Young-diagram inequalities for the SU(4) dimer–plaquette chain

For each n ∈ ℤ, the sites aₙ, bₙ, cₙ and dₙ have four states (colours), P swaps two sites, and

H = Σₙ [−2 [P(aₙ, bₙ) + P(aₙ, cₙ) + P(bₙ, dₙ) + P(cₙ, dₙ)] + 2 P(bₙ, cₙ) + P(dₙ, aₙ₊₁)].

Bound the ground-state energy per cell, e, in exact rationals.

Averaged over n, let x = ⟨P(aₙ, bₙ) + P(aₙ, cₙ) + P(bₙ, dₙ) + P(cₙ, dₙ)⟩/4, y = ⟨P(bₙ, cₙ)⟩ and z = ⟨P(dₙ, aₙ₊₁)⟩, so that e = −8x + 2y + z. A block here is two groups of sites, with one coupling inside each and one between them. The sum P(A) of all swaps in a group equals Σ(column − row) over the boxes of its Young diagram, which has at most four rows and is written by row lengths. The swaps across are P(A; B) = P(A ∪ B) − P(A) − P(B), and α⊗β → γ gives the diagrams of A, B and A ∪ B. A block's lowest level, averaged over its images under the lattice's symmetries, is a linear inequality on the means, and a linear program combines these.

Single bonds give x ≤ 1, y ≥ −1 and z ≥ −1, so e ≥ −8 − 2 − 1 = −11.

Blocks of three sites:
- −2P(b₁, c₁; a₁) + P(b₁, c₁) is least for [11]⊗[1] → [21], at −2(0 + 1) + (−1) = −3, tied with [2]⊗[1] → [3], so −4x + y ≥ −3 (the last optimum had −5).
Then e = 2(−4x + y) + z ≥ −6 − 1 = −7. An optimal point is x = 1/2, y = −1, z = −1.

From above, take products of antisymmetrized blocks. A swap is −1 inside one, and between blocks its mean is the chance of equal colours. Periods of 1, 2 and 3 cells were searched.
- Single sites, repeated every two cells: give colour 1 to a₁, b₁, c₁, d₁ and colour 2 to a₂, b₂, c₂, d₂. Then x = 1, y = 1 and z = 0, so e ≤ −6.
- Pairs, repeated every cell: antisymmetrize b₁c₁ in colours {1, 2} and d₁a₂ in colours {1, 2}. Then x = 1/2, y = −1 and z = −1, so e ≤ −7.

The bounds meet: e = −7 exactly, and the last trial state is a ground state. Every ground state has z = −1 and −4x + y = −3.